Two-electron density-matrix bounds for singlet diaminocarbene (H₂NCNH₂) with C–N at 2.3 Å, (8e, 7o)

The model geometry, chosen for the singlet, is planar C2v, with these bond lengths in Å: each C–N 1.34; N1–H1, N2–H3 1.02; N1–H2, N2–H4 1.01. Angles: N2–C–N1 113°, H1–N1–C 125°, H2–N1–C 119°. Dihedral: N2–C–N1–H1 0°. From there C–N1 and C–N2 are set to 2.3 Å, the pieces moving rigidly. H is the Coulomb Hamiltonian of 8 electrons in the 7 natural orbitals of a ¹A₁ CASSCF/def2-SVP solution, with 8 inner orbitals (5 a₁, 3 b₂) kept full. This finite model is defined by its integrals in double precision, and its lower bounds say nothing about the continuum.

Orbitals (C2v labels; main atomic weights):
1 (a₂): nonbonding π; N 2p 99%
2 (b₂): σ(C–N); N 2p 61%, C 2p 24%
3 (a₁): σ(C–N); N 2p 57%, C 2p 26%
4 (b₁): π(C–N); N 2p 68%, C 2p 31%
5 (b₁): π*(C–N); C 2p 68%, N 2p 32%
6 (a₁): σ*(C–N); C 2p 73%, N 2p 19%
7 (b₂): σ*(C–N); C 2p 75%, N 2p 19%

The determinant Φ with occupations |2222000⟩ lies at −148.4432 hartree. E is H's lowest singlet eigenvalue, in millihartree (mEh) from there, and −E will be called the correlation energy. How closely does each positivity condition bound E, and what does it forbid?

Energy bounds are rounded outwards (lower ones down, upper ones up). The gaps and percentages that follow come from the printed numbers, and are rounded down where marked ≥.

⟨H⟩ is linear in the one- and two-electron density matrices (the moments), so its minimum under conditions that every state obeys is a lower bound, here certified in interval arithmetic. The minimizing moments are called the optimum. With annihilators a, occupations n = a†a and their total N, ⟨B†B⟩ ≥ 0 for any linear combination B of monomials aa (D), a†a† (Q) or a†a (G). For aaa (T1) or a†aa (T2), the three-electron terms cancel in ⟨B†B + BB†⟩ ≥ 0. The moments are spin-invariant, and obey the sum rules ⟨X(N − 8)⟩ = ⟨XS_z⟩ = 0 for X = 1 or a†a. So the 8 electrons form 10 singlet and 18 triplet pairs, and the 6 holes 6 and 9. The 197 distinct moments fill blocks of these sizes.
operators | A₁ | A₂ | B₁ | B₂
D, Q, spin 0 | 10 | 6 | 6 | 6
D, Q, spin 1 | 3 | 6 | 6 | 6
G, spin 0 | 13 | 12 | 12 | 12
G, spin 1 | 13 | 12 | 12 | 12
T1, spin 1/2 | 28 | 28 | 28 | 28
T1, spin 3/2 | 8 | 11 | 8 | 8
T2, spin 1/2 | 86 | 85 | 86 | 86
T2, spin 3/2 | 36 | 39 | 36 | 36

H couples Φ by V = 110 mEh to a function with occupations |1122110⟩ that lies Δ = 535 above it, so those two alone reach about Δ/2 − √(V² + Δ²/4) = −22. Full CI (136 ¹A₁ functions) gives a state Ψ with the leading weights |2222000⟩ 0.647, |1122110⟩ 0.040, |2220200⟩ 0.040, |1212101⟩ 0.037, |2211110⟩ 0.028, |2112011⟩ 0.025 and occupations 1.828, 1.816, 1.791, 1.786, 0.382, 0.216, 0.181. Ψ proves E ≤ −226.65 and is numerically exact, so a lower bound's gap to that is its own slack. Among cheaper upper bounds, CISD (28 functions) gives −169, CISDT (69 functions) gives −200 and CISDTQ (117 functions) gives −220.7.

In the ladder, Pauli caps each spin orbital at one electron. An eigenvalue is the least value of a condition's mean square over B with coefficients of norm 1, and the last column has those below −10⁻⁵ of the next two conditions, at each optimum.
conditions | E ≥ | gap | gap over −E | seconds | eigenvalues
D | −5416 | 5189.35 | 2290% | 0.04 | Q −3.0, G −12
D+Pauli | −4965 | 4738.35 | 2091% | 0.04 | Q −1.0, G −6.0
DQ | −914 | 687.35 | 303% | 0.04 | G −1.7, T1 −0.47
DG | −293.6 | 66.95 | 30% | 0.07 | Q −0.19, T1 −0.13
DQG | −243.22 | 16.57 | 7.3% | 0.1 | T1 −0.028, T2 −0.040
DQG+T1 | −238.32 | 11.67 | 5.1% | 0.2 | T2 −0.018
DQG+T2 | −229.78 | 3.13 | 1.4% | 0.7 | T1 −0.0012
DQG+T1+T2 | −229.73 | 3.08 | 1.4% | 0.7 | –

D alone lets orbital 3 [σ(C–N)] hold 3.19 electrons, and Pauli closes 8.7% of the D gap.

The D+Pauli optimum violates Q, for example on orbital 1 [nonbonding π]. For B = a†₁↑a†₁↓, B†B = (1−n₁↑)(1−n₁↓) = 1 − n₁↑ − n₁↓ + n₁↑n₁↓ has the mean 0.024 in Ψ, but −1.000 in that optimum. In all, Q closes 85% of the D+Pauli gap. Imposing this inequality alone gives E ≥ −4959, or 0.1% of the gain from Q.

The DQ optimum violates G, for example on orbitals 1 [nonbonding π], 4 [π(C–N)] and 6, 7 [σ*(C–N)]. Take B₁ = a†₄↓a₆↓ and B₂ = a†₁↑a₇↑.
rounded mean of | Ψ | DQ
B₁†B₁ = (1−n₄↓)n₆↓ = n₆↓ − n₄↓n₆↓ | 0.022 | 0.128
B₂†B₂ = (1−n₁↑)n₇↑ = n₇↑ − n₁↑n₇↑ | 0.020 | −0.054
B₁†B₂ = a†₆↓a₄↓a†₁↑a₇↑ = −a†₁↑a†₆↓a₇↑a₄↓ | −0.006 | −0.222
The last column's −0.054 for B₂ is already impossible, and the cross term makes it worse. For B = B₁ + B₂, ⟨B†B⟩ = 0.128 − 0.054 − 2×0.222 = −0.370, against 0.030 in Ψ. In all, G closes 98% of the DQ gap. Imposing this 2×2 block alone gains next to nothing. All of G on these 4 orbitals gives E ≥ −873, or 6.1% of the gain from G.

The DG optimum violates Q, for example on orbitals 1 [nonbonding π], 4 [π(C–N)] and 5 [π*(C–N)]. Take B₁ = a†₁↓a†₅↑ and B₂ = a†₁↑a†₄↓.
rounded mean of | Ψ | DG
B₁†B₁ = (1−n₁↓)(1−n₅↑) = 1 − n₁↓ − n₅↑ + n₁↓n₅↑ | 0.047 | 0.195
B₂†B₂ = (1−n₁↑)(1−n₄↓) = 1 − n₁↑ − n₄↓ + n₁↑n₄↓ | 0.015 | −0.016
B₁†B₂ = a₅↑a₁↓a†₁↑a†₄↓ = a†₁↑a†₄↓a₅↑a₁↓ | 0.026 | 0.131
The last column's −0.016 for B₂ is already impossible, and the cross term makes it worse. For B = B₁ − 2B₂, ⟨B†B⟩ = 0.195 − 4×0.016 − 4×0.131 = −0.393, against 0.003 in Ψ. In all, Q closes 75% of the DG gap. Imposing this 2×2 block alone gives E ≥ −293.4, or 0.4% of the gain from Q. All of Q on these 3 orbitals gives E ≥ −269.4, or 48% of that gain.

The DQG optimum violates T1, for example on orbitals 1 [nonbonding π], 4 [π(C–N)] and 5 [π*(C–N)]. Take B₁ = a₅↑a₁↓a₁↑, B₂ = a₅↑a₄↓a₄↑ and B₃ = a₅↓a₅↑a₄↑ (braces are anticommutators).
rounded mean of | Ψ | DQG
{B₁†, B₁} = n₁↑n₁↓n₅↑ + (1−n₁↑)(1−n₁↓)(1−n₅↑) = 1 − n₁↑ − n₁↓ − n₅↑ + n₁↑n₁↓ + n₁↑n₅↑ + n₁↓n₅↑ | 0.091 | 0.082
{B₂†, B₂} = n₄↑n₄↓n₅↑ + (1−n₄↑)(1−n₄↓)(1−n₅↑) | 0.072 | 0.038
{B₃†, B₃} = n₄↑n₅↑n₅↓ + (1−n₄↑)(1−n₅↑)(1−n₅↓) | 0.040 | 0.017
{B₁†, B₂} = [n₅↑ + (1−n₅↑)]a†₁↑a†₁↓a₄↓a₄↑ = a†₁↑a†₁↓a₄↓a₄↑ | 0.024 | 0.043
{B₁†, B₃} = −[n₅↑ + (1−n₅↑)]a†₁↑a†₁↓a₅↓a₄↑ = −a†₁↑a†₁↓a₅↓a₄↑ | 0.022 | 0.024
{B₂†, B₃} = −[n₄↑n₅↑ − (1−n₄↑)(1−n₅↑)]a†₄↓a₅↓ = (1 − n₄↑ − n₅↑)a†₄↓a₅↓ | −0.026 | −0.021
For B = B₁ − B₂ − B₃, the last column gives ⟨B†B + BB†⟩ = 0.082 + 0.038 + 0.017 − 2×0.043 − 2×0.024 − 2×0.021 = −0.039, against 0.059 in Ψ. In all, T1 closes 30% of the DQG gap. Imposing this 3×3 block alone gives E ≥ −243.03, or 3.9% of the gain from T1. All of T1 on these 3 orbitals gives E ≥ −242.91, or 6.3% of that gain.

The DQG optimum violates T2, for example on orbitals 1 [nonbonding π], 3 [σ(C–N)], 4 [π(C–N)], 5 [π*(C–N)] and 7 [σ*(C–N)]. Take B₁ = a†₇↓a₄↑a₁↑ and B₂ = a†₃↓a₅↑a₄↑.
rounded mean of | Ψ | DQG
{B₁†, B₁} = n₁↑n₄↑(1−n₇↓) + (1−n₁↑)(1−n₄↑)n₇↓ = n₇↓ + n₁↑n₄↑ − n₁↑n₇↓ − n₄↑n₇↓ | 0.757 | 0.716
{B₂†, B₂} = (1−n₃↓)n₄↑n₅↑ + n₃↓(1−n₄↑)(1−n₅↑) | 0.022 | 0.005
{B₁†, B₂} = [n₄↑ + (1−n₄↑)]a†₁↑a†₃↓a₇↓a₅↑ = a†₁↑a†₃↓a₇↓a₅↑ | −0.071 | −0.082
In the last column the cross term's size exceeds the Cauchy–Schwarz limit √(0.716×0.005) = 0.060. For B = B₁ + 7B₂, ⟨B†B + BB†⟩ = 0.716 + 49×0.005 − 14×0.082 = −0.187, against 0.841 in Ψ. In all, T2 closes 81% of the DQG gap. Imposing this 2×2 block alone gives E ≥ −243.20, or 0.1% of the gain from T2. All of T2 on these 5 orbitals gives E ≥ −243.06, or 1.2% of that gain.

T2 closes 74% of the DQG+T1 gap. Its eigenvalue −0.018 at that optimum belongs to B = 0.25 a†₄↑a₅↑a₂↑ + 0.24 a†₅↓a₇↑a₄↓ + 0.24 a†₅↑a₇↑a₄↑ − 0.23 n₇↑a₂↑ − 0.23 n₂↑a₇↑ + …

The optima's moments, here and above, are uncertified. In this selection, n with no arrow counts both spins, and S is an orbital's spin.
rounded mean of | Ψ | DQG+T1+T2 | DQG+T1 | DQG | DQ
n₁ | 1.828 | 1.826 | 1.805 | 1.759 | 1.079
n₂ | 1.816 | 1.810 | 1.817 | 1.821 | 1.594
n₃ | 1.791 | 1.773 | 1.770 | 1.776 | 1.588
n₄ | 1.786 | 1.778 | 1.753 | 1.739 | 1.130
n₅ | 0.382 | 0.386 | 0.405 | 0.396 | 0.881
n₆ | 0.216 | 0.234 | 0.255 | 0.314 | 0.886
n₇ | 0.181 | 0.193 | 0.194 | 0.196 | 0.842
a†₅↑a†₅↓a₄↓a₄↑ | −0.176 | −0.181 | −0.190 | −0.210 | −0.337
a†₆↑a†₆↓a₃↓a₃↑ | −0.117 | −0.129 | −0.142 | −0.157 | −0.142
a†₅↑a†₅↓a₁↓a₁↑ | −0.096 | −0.094 | −0.130 | −0.129 | −0.042
S₁·S₅ | −0.070 | −0.069 | −0.062 | −0.060 | −0.065
S₄·S₅ | −0.047 | −0.041 | −0.051 | −0.047 | 0.046

So −229.73 ≤ E ≤ −226.65. CISD provably holds at least 169/243.22 ≥ 69.4% of the correlation energy by DQG, and 169/229.73 ≥ 73.5% by DQG+T1+T2.